A Jastrow factor for the transverse-field Ising model on a graph of five sites and five bonds

Each site has a spin ½ with Pauli matrices X, Y, Z, and a string is a product of these. Enclose the lowest eigenvalue E₀ of
  (a) H = Z₁Z₂ + Z₁Z₃ + Z₂Z₃ + Z₃Z₄ + Z₄Z₅ − 2X₁ − 2X₂ − 5X₃ − 5X₄ − 2X₅
  (b) H = 2Z₁Z₂ + Z₁Z₃ + 2Z₂Z₃ + Z₃Z₄ + 4Z₄Z₅ − 2X₁ − 2X₂ − 5X₃ − 2X₄ − 5X₅

Bounds are rounded outwards (lower ones down, upper ones up). Percentages come from the rounded numbers as printed.

(a) Call a bond broken if its ZZ term is positive, and let ψ be the product of a factor x for each broken bond. No off-diagonal element of H is positive, so the least value of Hψ/ψ is a lower bound (Barta). Flipping a spin multiplies ψ by x for each of its bonds that breaks, and by 1/x for each that heals. Divide the size of each ZZ coupling into shares for its first and second site. Then Hψ/ψ is a sum over sites of a field term, the coefficient of X times those factors, and a bond term, the shares of the broken bonds minus those of the others. Each site can be minimized separately. Take
bond | x | shares of its two sites
1–2 | 4/5 | 1/2, 1/2
1–3 | 7/8 | 1/4, 3/4
2–3 | 7/8 | 1/4, 3/4
3–4 | 7/8 | 1/2, 1/2
4–5 | 6/7 | 3/4, 1/4
Each line names a site's bonds, and gives its field term plus its bond term for every pattern, in binary order with 1 for broken (00, 01, 10, 11 for two bonds):
  sites 1 (1–2, 1–3) and 2 (1–2, 2–3), x = (4/5, 7/8), shares (1/2, 1/4): −7/5 − 3/4, −64/35 − 1/4, −35/16 + 1/4, −20/7 + 3/4; least −43/20
  site 3 (1–3, 2–3, 3–4), x = (7/8, 7/8, 7/8), shares (3/4, 3/4, 1/2): −1715/512 − 2, −35/8 − 1, −35/8 − 1/2, −40/7 + 1/2, −35/8 − 1/2, −40/7 + 1/2, −40/7 + 1, −2560/343 + 2; least −1874/343
  site 4 (3–4, 4–5), x = (7/8, 6/7), shares (1/2, 3/4): −15/4 − 5/4, −245/48 + 1/4, −240/49 − 1/4, −20/3 + 5/4; least −65/12
  site 5 (4–5), x = (6/7), shares (1/4): −12/7 − 1/4, −7/3 + 1/4; least −25/12
So E₀ ≥ −43/20 − 43/20 − 1874/343 − 65/12 − 25/12 ≥ −17.2636.

For an upper bound, take these blocks side by side (unnormalized, with Z = 1 on ↑):
  3|↑↑↑⟩ + 4|↑↑↓⟩ + 4|↑↓↑⟩ + 4|↑↓↓⟩ + 4|↓↑↑⟩ + 4|↓↑↓⟩ + 4|↓↓↑⟩ + 3|↓↓↓⟩ on sites 1, 2 and 3, with ⟨X₁⟩ = ⟨X₂⟩ = ⟨X₃⟩ = 56/57, ⟨Z₃⟩ = 0, ⟨Z₁Z₂⟩ = ⟨Z₁Z₃⟩ = ⟨Z₂Z₃⟩ = −7/57
  5|↑↑⟩ + 6|↑↓⟩ + 6|↓↑⟩ + 5|↓↓⟩ on sites 4 and 5, with ⟨X₄⟩ = ⟨X₅⟩ = 60/61, ⟨Z₄⟩ = 0, ⟨Z₄Z₅⟩ = −11/61
A term's mean is the product of its parts' means in the blocks. This gives ⟨H⟩ = −7/57 − 7/57 − 7/57 − 11/61 − 2·(56/57) − 2·(56/57) − 5·(56/57) − 5·(60/61) − 2·(60/61) ≤ −16.2761.

Hence −17.2636 ≤ E₀ ≤ −16.2761, a gap of 6.1% of the trial energy's depth below the spectrum's mean (at 0). Numerically (uncertified) E₀ ≈ −16.3470, so the lower bound has 93% of the slack.

(b) Take
bond | x | shares of its two sites
1–2 | 2/3 | 1, 1
1–3 | 4/5 | 1/4, 3/4
2–3 | 3/4 | 1/2, 3/2
3–4 | 7/8 | 1, 0
4–5 | 3/5 | 5/4, 11/4
The site terms are
  site 1 (1–2, 1–3), x = (2/3, 4/5), shares (1, 1/4): −16/15 − 5/4, −5/3 − 3/4, −12/5 + 3/4, −15/4 + 5/4; least −5/2
  site 2 (1–2, 2–3), x = (2/3, 3/4), shares (1, 1/2): −1 − 3/2, −16/9 − 1/2, −9/4 + 1/2, −4 + 3/2; least −5/2
  site 3 (1–3, 2–3, 3–4), x = (4/5, 3/4, 7/8), shares (3/4, 3/2, 1): −21/8 − 13/4, −24/7 − 5/4, −14/3 − 1/4, −128/21 + 7/4, −525/128 − 7/4, −75/14 + 1/4, −175/24 + 5/4, −200/21 + 13/4; least −527/84
  site 4 (3–4, 4–5), x = (7/8, 3/5), shares (0, 5/4): −21/20 − 5/4, −35/12 + 5/4, −48/35 − 5/4, −80/21 + 5/4; least −367/140
  site 5 (4–5), x = (3/5), shares (11/4): −3 − 11/4, −25/3 + 11/4; least −23/4
So E₀ ≥ −5/2 − 5/2 − 527/84 − 367/140 − 23/4 = −8251/420 ≥ −19.6453.

For an upper bound, take these blocks side by side:
  3|↑↑↑⟩ + 4|↑↑↓⟩ + 6|↑↓↑⟩ + 5|↑↓↓⟩ + 5|↓↑↑⟩ + 6|↓↑↓⟩ + 4|↓↓↑⟩ + 3|↓↓↓⟩ on sites 1, 2 and 3, with ⟨X₁⟩ = 39/43, ⟨X₂⟩ = 38/43, ⟨X₃⟩ = 42/43, ⟨Z₃⟩ = 0, ⟨Z₁Z₂⟩ = −18/43, ⟨Z₁Z₃⟩ = 2/43, ⟨Z₂Z₃⟩ = −9/43
  3|↑↑⟩ + 5|↑↓⟩ + 5|↓↑⟩ + 3|↓↓⟩ on sites 4 and 5, with ⟨X₄⟩ = ⟨X₅⟩ = 15/17, ⟨Z₄⟩ = 0, ⟨Z₄Z₅⟩ = −8/17
This gives ⟨H⟩ = 2·(−18/43) + 2/43 + 2·(−9/43) + 4·(−8/17) − 2·(39/43) − 2·(38/43) − 5·(42/43) − 2·(15/17) − 5·(15/17) ≤ −17.7332.

Hence −19.6453 ≤ E₀ ≤ −17.7332, a gap of 11% of the trial energy's depth below the spectrum's mean (at 0). Numerically E₀ ≈ −17.8257, so the lower bound has 95% of the slack.